Beyond T2 with three-electron density matrices: fulvenallene (C₇H₆), (8e, 8o)

The model geometry is C2v, with these bond lengths in Å: C1–C2 1.29; C2–C3 1.31; C3–C4, C3–C7 1.46; C4–C5, C6–C7 1.35; C5–C6 1.45; C1–H1, C1–H2 1.08; C4–H3, C7–H6 1.07; C5–H4, C6–H5 1.08. Angles: C1–C2–C3 180°, C7–C3–C4 106°, H3–C4–C3 124°, H4–C5–C4 127°, H1–C1–C2 122°. Dihedrals: C7–C3–C4–C5 0°, C2–C3–C4–C5 180°, H3–C4–C3–C7 180°, H4–C5–C4–C3 180°, H1–C1–C3–C4 −90°. H is the Coulomb Hamiltonian of 8 electrons in the 8 natural orbitals of a ¹A₁ CASSCF/6-31G solution, with 20 inner orbitals (13 a₁, 1 b₁, 6 b₂) kept full. This finite model is defined by its integrals in double precision, and its lower bounds say nothing about the continuum.

Orbitals (C2v labels; main atomic weights):
1 (b₁): π(C–C); C4/C7 2p 33%, C3 2p 29%, C5/C6 2p 26%
2 (b₂): π(C1–C2); C1 2p 53%, C2 2p 46%
3 (b₁): π(C2–C3, C5–C6); C5/C6 2p 40%, C2 2p 32%
4 (a₂): π(C4–C5, C6–C7); C4/C7 2p 66%, C5/C6 2p 33%
5 (b₁): mixed; C4/C7 2p 38%, C5/C6 2p 30%, C2 2p 26%
6 (b₂): π*(C1–C2); C2 2p 50%, C1 2p 47%
7 (a₂): π*(C–C); C5/C6 2p 66%, C4/C7 2p 34%
8 (b₁): π*(C–C); C3 2p 45%, C2 2p 25%

The determinant Φ with occupations |22220000⟩ lies at −268.3716 hartree. E is H's lowest singlet eigenvalue, in millihartree (mEh) from there, and −E will be called the correlation energy. How much of the gap that the two-electron conditions leave do the four three-electron conditions close, and which of them matter?

Energy bounds are rounded outwards (lower ones down, upper ones up). The gaps and percentages that follow come from the printed numbers, except the last sentence's shares, which are rounded to add up to 100%.

⟨H⟩ is linear in the one- and two-electron density matrices (the moments), so its minimum under conditions that every state obeys is a lower bound, here certified in interval arithmetic. The minimizing moments are called the optimum. With annihilators a, occupations n = a†a and their total N, ⟨B†B⟩ ≥ 0 for any linear combination B of monomials aa (D), a†a† (Q) or a†a (G). For aaa (T1) or a†aa (T2), the three-electron terms cancel in ⟨B†B + BB†⟩ ≥ 0. The moments are spin-invariant, and obey the sum rules ⟨X(N − 8)⟩ = ⟨XS_z⟩ = 0 for X = 1 or a†a.

Full CI (492 ¹A₁ functions) gives a state Ψ with the leading weights |22220000⟩ 0.834, |20220200⟩ 0.033, |22202000⟩ 0.018, |22111010⟩ 0.017, |22022000⟩ 0.016, |12211010⟩ 0.015. Ψ proves E ≤ −116.9414 and is numerically exact, so a lower bound's gap to that is its own slack. With two-electron moments alone:
conditions | E ≥ | gap | gap over −E | seconds
DQG | −128.23 | 11.2886 | 9.7% | 0.4
DQG+T1 | −119.85 | 2.9086 | 2.5% | 0.9
DQG+T1+T2 | −117.244 | 0.3026 | 0.26% | 4.3

T1 and T2 each ask only that a sum of two squares be positive. With three-electron moments as further unknowns, each square can be held positive alone: ⟨B†B⟩ ≥ 0 for B of type aaa (D3) and a†a†a† (Q3), which add up to T1, and a†aa (E3) and a†a†a (F3), which add up to T2. The sum rules, now also with X = a†a†aa, tie the 56 electron triples to the 28 pairs. The unknowns grow from 352 to 4,488, and the new conditions are matrices of these sizes, by spatial symmetry.
operators | a₁ | a₂ | b₁ | b₂
D3, Q3, spin 1/2 | 32 | 42 | 52 | 42
D3, Q3, spin 3/2 | 16 | 14 | 12 | 14
E3, F3, spin 1/2 | 96 | 128 | 160 | 128
E3, F3, spin 3/2 | 48 | 56 | 64 | 56

Each line below adds some of them to DQG+T1+T2. An eigenvalue is the least value of a condition's mean square over B with coefficients of norm 1, and the last column has those below −10⁻⁵ of the conditions left out, at the optimum found. That optimum is uncertified. Its three-electron moments do not enter ⟨H⟩ and need not be unique, so one violated inequality can sometimes be mended at no cost, even where the whole condition cannot.
added | E ≥ | gap over −E | share of the DQG+T1+T2 gap closed | seconds | eigenvalues
D3 and Q3 | −117.242 | 0.26% | 0.7% | 127 | E3 −0.0039, F3 −0.0040
E3 | −117.0507 | 0.093% | 64% | 97 | D3 −0.00004, Q3 −0.0012, F3 −0.0020
F3 | −117.0503 | 0.093% | 64% | 86 | D3 −0.0017, Q3 −0.00004, E3 −0.0028
E3 and F3 | −116.9755 | 0.029% | 89% | 97 | D3 −0.00002, Q3 −0.00003
all four | −116.9745 | 0.028% | 89% | 105 | –

With D3 and Q3, the optimum violates F3, for example on orbitals 1 [π(C–C)], 2 [π(C1–C2)] and 6 [π*(C1–C2)]. Take B₁ = a†₁↑a†₆↑a₂↓ and B₂ = a†₁↑a†₂↑a₆↓.
rounded mean of | Ψ | optimum
B₁†B₁ = (1−n₁↑)n₂↓(1−n₆↑) = n₂↓ − n₁↑n₂↓ − n₂↓n₆↑ + n₁↑n₂↓n₆↑ | 0.0254 | 0.0250
B₂†B₂ = (1−n₁↑)(1−n₂↑)n₆↓ | 0.0010 | 0.0005
B₁†B₂ = −(1−n₁↑)a†₂↑a†₂↓a₆↓a₆↑ | 0.0051 | 0.0051
For B = B₁ − 4B₂, the last column gives ⟨B†B⟩ = 0.0250 + 16×0.0005 − 8×0.0051 = −0.0078, against 0.0006 in Ψ. T2 lets this pass, because the optimum's ⟨BB†⟩ is about 13, which makes up for it. Imposing this 2×2 block alone gains next to nothing.

With E3, the optimum violates F3, for example on orbitals 1 [π(C–C)], 2 [π(C1–C2)], 4 [π(C4–C5, C6–C7)], 6 [π*(C1–C2)] and 8 [π*(C–C)]. Take B₁ = a†₆↑a†₆↓a₄↓, B₂ = a†₂↑a†₂↓a₄↓ and B₃ = a†₁↑a†₄↑a₈↑.
rounded mean of | Ψ | optimum
B₁†B₁ = n₄↓(1−n₆↑)(1−n₆↓) = n₄↓ − n₄↓n₆↑ − n₄↓n₆↓ + n₄↓n₆↑n₆↓ | 0.90340 | 0.90323
B₂†B₂ = (1−n₂↑)(1−n₂↓)n₄↓ | 0.03593 | 0.03587
B₃†B₃ = (1−n₁↑)(1−n₄↑)n₈↑ | 0.00076 | 0.00081
B₁†B₂ = n₄↓a†₂↑a†₂↓a₆↓a₆↑ | −0.18003 | −0.18011
B₁†B₃ = a†₄↓a₆↓a₆↑a†₁↑a†₄↑a₈↑ = a†₁↑a†₄↑a†₄↓a₈↑a₆↓a₆↑ | −0.00006 | 0.00021
B₂†B₃ = a†₄↓a₂↓a₂↑a†₁↑a†₄↑a₈↑ = a†₁↑a†₄↑a†₄↓a₈↑a₂↓a₂↑ | 0.00004 | −0.00071
For B = B₁ + 5B₂ + 3B₃, the last column gives ⟨B†B⟩ = 0.90323 + 25×0.03587 + 9×0.00081 − 10×0.18011 + 6×0.00021 − 30×0.00071 = −0.01387, against 0.00903 in Ψ. T2 lets this pass, because the optimum's ⟨BB†⟩ is about 9.4, which makes up for it. Imposing this 3×3 block alone gains next to nothing.

With F3, the optimum violates E3, for example on orbitals 1 [π(C–C)], 2 [π(C1–C2)], 5 [mixed], 6 [π*(C1–C2)] and 7 [π*(C–C)]. Take B₁ = a†₇↓a₂↓a₂↑, B₂ = a†₇↓a₆↓a₆↑ and B₃ = a†₁↑a₇↑a₅↑.
rounded mean of | Ψ | optimum
B₁†B₁ = n₂↑n₂↓(1−n₇↓) = n₂↑n₂↓ − n₂↑n₂↓n₇↓ | 0.9249 | 0.9248
B₂†B₂ = n₆↑n₆↓(1−n₇↓) | 0.0368 | 0.0368
B₃†B₃ = (1−n₁↑)n₅↑n₇↑ | 0.0014 | 0.0014
B₁†B₂ = (1−n₇↓)a†₂↑a†₂↓a₆↓a₆↑ | −0.1843 | −0.1844
B₁†B₃ = a†₂↑a†₂↓a₇↓a†₁↑a₇↑a₅↑ = −a†₁↑a†₂↑a†₂↓a₇↓a₇↑a₅↑ | −0.0001 | 0.0000
B₂†B₃ = a†₆↑a†₆↓a₇↓a†₁↑a₇↑a₅↑ = −a†₁↑a†₆↑a†₆↓a₇↓a₇↑a₅↑ | 0.0000 | −0.0011
For B = B₁ + 5B₂ + 3B₃, the last column gives ⟨B†B⟩ = 0.9248 + 25×0.0368 + 9×0.0014 − 10×0.1844 + 6×0.0000 − 30×0.0011 = −0.0196, against 0.0139 in Ψ. T2 lets this pass, because the optimum's ⟨BB†⟩ is about 8.8, which makes up for it. Imposing this 3×3 block alone gains next to nothing.

The optima can be compared with Ψ. In this selection, n with no arrow counts both spins, and S is an orbital's spin.
rounded mean of | Ψ | all four | DQG+T1+T2 | DQG
n₁ | 1.947 | 1.947 | 1.946 | 1.941
n₂ | 1.921 | 1.921 | 1.920 | 1.915
n₃ | 1.896 | 1.895 | 1.894 | 1.885
n₄ | 1.884 | 1.884 | 1.883 | 1.870
n₅ | 0.144 | 0.145 | 0.146 | 0.162
n₆ | 0.079 | 0.079 | 0.080 | 0.083
n₇ | 0.071 | 0.071 | 0.072 | 0.077
n₈ | 0.058 | 0.058 | 0.058 | 0.067
a†₆↑a†₆↓a₂↓a₂↑ | −0.191 | −0.191 | −0.191 | −0.194
a†₅↑a†₅↓a₄↓a₄↑ | −0.132 | −0.132 | −0.132 | −0.101
a†₅↑a†₅↓a₃↓a₃↑ | −0.127 | −0.127 | −0.128 | −0.163
S₅·S₇ | −0.023 | −0.023 | −0.023 | −0.022
S₅·S₈ | −0.018 | −0.018 | −0.018 | −0.014

So −116.9745 ≤ E ≤ −116.9414. The three-electron conditions divide the gap by about 0.3026/0.0331 = 9.1, for 24 times the run time. What is left is the sum of the certificate's squares in Ψ. In the one found, before rounding, F3 holds 48%, E3 holds 47%, Q3 holds 3% and the others 2%.